Bounds on the magnetization of the Hubbard model on the distorted diamond chain at n = 1

Spin-½ electrons move on an infinite one-dimensional lattice with sites A, B and C in each cell. Each cell's bonds, with the far end's cell offset in brackets, are of two types:
  α (strong sides): A–B, C–A(1), with t = 1
  β (weak sides): A–C, B–A(1), with t = 0.3
Coordination numbers are 4 for A, and 2 for B and C.

  H = −Σ_bonds t T_ij + Σ_sites (U/2) q_i²,

with T_ij = Σ_σ (c†_iσ c_jσ + h.c.) and q_i = n_i − 1. Here U = 1. There is n = 1 electron per site. Let m be twice the total Sᶻ per site, and e(m) the lowest energy per site at that m. How large can m be in a ground state, with and without a field term −b m?

Bounds are rounded outwards (lower ones down, upper ones up), and the lines' intercepts down; a tiny safety margin can shift even round values. Percentages come from the printed numbers, and the percentage of saturation is rounded up.

Lower bounds come from Anderson's argument. In a symmetry-averaged state equivalent terms have equal means, so one cell of H − 2bSᶻ has the same mean as any cluster operator h with the same total coefficient for each type of term. That mean is at least the lowest level of h over all particle numbers. The equivalent sites are B ~ C. The coefficients are optimized on the sites A0 B0 C0 A1, and then on A0 B0 C0 A1 B1 C1 A2, there with T_ij and S_i·S_j allowed on further pairs (S_i the spin at i), in 2 s a point. Sites are named by position, so B1 is site B of cell 1. Upper bounds are from matrix-product states of bond dimension up to 56. The gap between the two is given relative to the energy 0.7750 that the lowest trial state gains over uncorrelated sites, filled at random so as to minimize just the on-site terms. These have energy 0.

At m = 1/9, with sites numbered from 1 as listed, the coefficients on four sites, at b = 0.88, round to
  h = −2(T_12 + T_34)/2 − 0.6(T_13 + T_24)/2 + 0.5(q_1² + q_4²)/2 + (q_2² + q_3²)/2 − 1.76(Sᶻ_1 + Sᶻ_4)/2 − 3.52(Sᶻ_2 + Sᶻ_3)/2.
With 0, 1, 2, … electrons the lowest levels are about 1.50, −0.88, −2.70, −3.37, −3.471, −3.37, −2.70, −0.88, 1.50. The proved minimum gives e ≥ [−3.4712 + 0.88 × 1/3]/3 ≥ −1.0593.

At m = 7/9, the coefficients on four sites, at b = 1.495, round to
  h = −2(T_12 + T_34)/2 − 0.6(T_13 + T_24)/2 + 0.5(q_1² + q_4²)/2 + (q_2² + q_3²)/2 − 2.99(Sᶻ_1 + Sᶻ_4)/2 − 5.98(Sᶻ_2 + Sᶻ_3)/2.
The levels are about 1.50, −1.39, −3.74, −4.38, −4.485, −4.38, −3.74, −1.39, 1.50. The proved minimum gives e ≥ [−4.4851 + 1.495 × 7/3]/3 ≥ −0.3323.

The table's other lower bounds, including all those on 7 sites, come from separate certificates that are not shown. Unless stated otherwise, what follows uses the better lower bound in each row. Full polarization is m = 1. Each certificate holds at every m, as a line of slope b below e(m).
m | lower bound, 4 sites | lower bound, 7 sites | upper bound | gap | the better bound's line
0 | −1.1072 | −0.7871 | −0.7749 | 1.6% | −0.7871
1/9 | −1.0593 | −0.7871 | −0.7749 | 1.6% | −0.7871
1/3 | −0.8635 | −0.7831 | −0.7750 | 1.0% | −0.9021 + 0.357m
5/9 | −0.6639 | −0.5919 | −0.5681 | 3.1% | −1.2103 + 1.113m
2/3 | −0.4984 | −0.4644 | −0.4448 | 2.5% | −1.2511 + 1.18m
7/9 | −0.3323 | −0.3203 | −0.3052 | 1.9% | −1.4411 + 1.441m
The fully polarized state is a single product state, with e(1) = 0 exactly.

Without a field, no line may lie above a trial energy at the ground state's m. Here the state with m = 1/3 reaches −0.7750, so m ≤ (−0.7750 + 0.9021)/0.357 ≤ 0.36. That is 36% of saturation at most. The lattice is bipartite and half filled, so Lieb's theorem gives finite periodic samples a ground state with m up to 1/3, from sublattices of 2 and 1 sites per cell. By convexity and spin reversal e(0) is the minimum, so full polarization costs at least 0.0000 + 0.7750 = 0.775 and at most 0.0000 + 0.7871 = 0.7871 per site. To beat the state with m = 7/9, saturation needs b ≥ (0.0000 + 0.3052)/(2/9) ≥ 1.373.

In a field, m minimizes e − bm. A line a + sm and a trial value Φ of e − bm then require a + (s − b)m ≤ Φ.
  At b = 0.3 the state with m = 1/3 reaches −0.8750, so m ≥ (−0.8750 + 0.7871)/(0 − 0.3) ≥ 0.29 and m ≤ (−0.8750 + 1.2103)/(1.113 − 0.3) ≤ 0.42.
  At b = 0.6 the state with m = 1/3 reaches −0.9750, so m ≥ (−0.9750 + 0.7871)/(0 − 0.6) ≥ 0.31 and m ≤ (−0.9750 + 1.2103)/(1.113 − 0.6) ≤ 0.46.
  At b = 0.9 the state with m = 1/3 reaches −1.0750, so m ≥ (−1.0750 + 0.7871)/(0 − 0.9) ≥ 0.31 and m ≤ (−1.0750 + 1.2511)/(1.18 − 0.9) ≤ 0.63.
  At b = 1.2 the state with m = 2/3 reaches −1.2448, so m ≥ (−1.2448 + 0.9021)/(0.357 − 1.2) ≥ 0.40 and m ≤ (−1.2448 + 1.4411)/(1.441 − 1.2) ≤ 0.82.

Convexity also brackets the field that holds a given m between chords (lower limits under 0.01 are left out):
  m = 1/9: b ≤ (−0.7750 + 0.7871)/(2/9) ≤ 0.06
  m = 1/3: b ≤ (−0.5681 + 0.7831)/(2/9) ≤ 0.97
  m = 5/9: b ≥ (−0.5919 + 0.7750)/(2/9) ≥ 0.82 and b ≤ (−0.3052 + 0.5919)/(2/9) ≤ 1.30
  m = 2/3: b ≥ (−0.4644 + 0.5681)/(1/9) ≥ 0.93 and b ≤ (0.0000 + 0.4644)/(1/3) ≤ 1.40
  m = 7/9: b ≥ (−0.3203 + 0.4448)/(1/9) ≥ 1.12 and b ≤ (0.0000 + 0.3203)/(2/9) ≤ 1.45